Moment hierarchy for the spin-1/2 XXZ model on the square-octagon lattice, J = (1, −1), Δ = 2

Spins 1/2 with Pauli matrices X, Y, Z sit on the infinite square-octagon lattice (4.8²). Its 2D cell has four sites (A1 to A4), and A4(0,−1) is A4 shifted by (0,−1) cells. Each cell's six bonds form two symmetry classes:
class 1, J₁ = 1: A1–A2, A1–A3, A2–A4, A3–A4 (making squares)
class 2, J₂ = −1: A1–A4(0,−1), A2–A3(1,0) (making dimers)
H = Σ J (XᵢXⱼ + YᵢYⱼ + Δ ZᵢZⱼ) counts each bond once, with Δ = 2. Bound the ground-state energy per site, e.

Bounds and proved ranges are rounded outwards (lower ends down, upper ends up). Gaps and percentages come from the printed numbers.

Let t₁, t₂ be the means of ⟨XX + YY⟩ over each class and z₁, z₂ those of ⟨ZZ⟩ over each class. Then e = t₁ − 0.5 t₂ + 2z₁ − z₂. Averaged over spin rotations about z, a bond has ⟨XX⟩ = ⟨YY⟩ = t/2. One bond splits into blocks with ZZ = −1 and 1, with levels −4, 0, 2 in class 1; 0, 4, −2 in class 2. Term by term, e ≥ −4 − (1/2) × 2 = −5.0000.

Any state bounds e from above. These repeat a unit along the given cell vectors, perhaps with commuting or disjoint gates on top, so that interval arithmetic can evaluate them on the infinite lattice.
optimized unit | repeated by | e ≤
four unentangled spins | (1,0) (0,1) | −3 + 10⁻⁶
four spins with 6 commuting gates exp(−iθSᶻSᶻ), one a bond, in local axes | (1,0) (0,1) | −3.2389
one 16-site cluster | (2,0) (1,−2) | −3.2574
one 16-site cluster joined by three 4-site gates | (2,0) (1,−2) | −3.2592

The matrix ⟨P†Q⟩ over any list of operators is positive semidefinite in every state. A ground state averaged over symmetries keeps its energy, so entries can be equated under translations and 8 point operations, and many vanish or coincide by spin symmetries and time reversal. Optimizing over the remaining entries, or moments, is a semidefinite program, whose dual certificate is verified in interval arithmetic. The list is centred on A1, with 1 included, and reach is the sum of an operator's sites' distances from the centre, in bonds. For example, with A1, A2, A4(0,−1), A3 as sites 0 to 3, the matrix's real part includes
P \ Q | X₀ | X₁ | X₂ | iZ₀Y₂ | iZ₀Y₃
X₀ | 1 | (1/2)t₁ | (1/2)t₂ | (1/2)t₂ | (1/2)t₁
X₁ | (1/2)t₁ | 1 | ⟨X₁X₂⟩ | 0 | 0
X₂ | (1/2)t₂ | ⟨X₁X₂⟩ | 1 | −z₂ | 0
iZ₀Y₂ | (1/2)t₂ | 0 | −z₂ | 1 | ⟨X₁X₂⟩
iZ₀Y₃ | (1/2)t₁ | 0 | 0 | ⟨X₁X₂⟩ | 1

rung | operators added (how many) | moments | e ≥ | relative gap to −3.2592 | uncertified t₁, t₂, z₁, z₂ | seconds
1 | X, Y, Z to reach 1 (12); H's own bond strings to reach 1 (9) | 8 | −3.5616 | 9.3% | −0.97, 0.27, −0.86, 0.73 | <0.1
2 | X, Y, Z to reach 5 (123); H's own bond strings to reach 5 (54) | 241 | −3.5616 | 9.3% | −0.97, 0.27, −0.86, 0.73 | 0.1
3 | other Pauli strings on bonds to reach 5 (108) | 394 | −3.3127 | 1.6% | −0.62, 0.06, −0.92, 0.82 | 0.3
4 | products of spins two steps apart to reach 2 (72) | 729 | −3.2966 | 1.1% | −0.61, 0.05, −0.92, 0.82 | 0.5
5 | three-spin products to reach 3 (243) | 1377 | −3.2809 | 0.67% | −0.59, 0.04, −0.92, 0.83 | 2
6 | X, Y, Z to reach 7 (228); H's own bond strings to reach 11 (216); other Pauli strings on bonds to reach 11 (432); products of spins two steps apart to reach 6 (360); three-spin products to reach 5 (351) | 6662 | −3.2697 | 0.32% | −0.57, 0.03, −0.92, 0.84 | 90
Three-spin products live on connected triples.

Starting from rung 5's −3.2809, each group of operators is either dropped or extended by one shell, and the extensions' gains were used to choose rung 6:
operators | e ≥ if dropped | next reach (how many) | moments | e ≥ if extended
X, Y, Z | −3.2861 | 6 (171) | 1735 | −3.2805
H's own bond strings | −3.2810 | 7 (99) | 1617 | −3.2776
other Pauli strings on bonds | −3.2874 | 7 (198) | 1662 | −3.2785
products of spins two steps apart | −3.2821 | 4 (180) | 1981 | −3.2789
three-spin products | −3.2966 | 4 (270) | 1491 | −3.2803
Dropping three-spin products costs most, 0.0157 or 72% of that rung's gap. Of the extensions that were run, that of H's own bond strings gains most, 0.0033 or 15% of that rung's gap. Adding other Pauli strings on bonds gained 0.2489 at first, but only 0.0065 of that is lost by dropping them now.

Rung 6 raises the −5.0000 found by hand to −3.2697, with a separate certificate that isn't printed. So −3.2697 ≤ e ≤ −3.2592, which is 0.2592 to 0.2697 below the unentangled state's −3. Quantum Monte Carlo on 1024 sites at temperature 1/10 gives an uncertified −3.2612 ± 0.0005. Minimizing and maximizing a mean under rung 5 and e ≤ −3.2592 bounds it too.
symmetry-averaged mean | rung 6, uncertified | best trial state | proved range
t₁ | −0.567 | −0.529 | −0.758 to −0.422
t₂ | 0.033 | 0.018 | −0.020 to 0.108
z₁ | −0.924 | −0.932 | not run
z₂ | 0.838 | 0.856 | 0.715 to 0.913
XX on A1–A4 (2 steps) | 0.073 | not run | 0.039 to 0.124
XX on A1–A2(−1,0) (2 steps) | −0.030 | not run | −0.089 to 0.023
XX on A1–A1(1,0) (3 steps) | 0.010 | not run | −0.033 to 0.063
XX on A1–A1(0,1) (3 steps) | 0.009 | not run | not run
XX on A1–A4(1,−1) (4 steps) | 0.007 | not run | not run

At other values of Δ, rung 5 and a state with commuting gates, its repeating unit and angles chosen afresh for each row, give these bounds, beside the rung's uncertified means:
Δ | e ≥ | e ≤ | relative gap | t₁ | t₂ | z₁ | z₂ | XX on A1–A4
0.5 | −1.8881 | −1.7664 | 6.9% | −1.29 | 0.80 | −0.42 | −0.07 | 0.45
1 | −2.1558 | −1.9260 | 12% | −1.24 | 0.39 | −0.62 | 0.20 | 0.33
1.5 | −2.6457 | −2.5584 | 3.4% | −0.83 | 0.10 | −0.85 | 0.66 | 0.14
2.5 | −3.9672 | −3.9442 | 0.58% | −0.45 | 0.02 | −0.95 | 0.90 | 0.05
3 | −4.6770 | −4.6632 | 0.30% | −0.37 | 0.01 | −0.97 | 0.93 | 0.03
4 | −6.1296 | −6.1235 | 0.10% | −0.27 | 0.004 | −0.98 | 0.96 | 0.02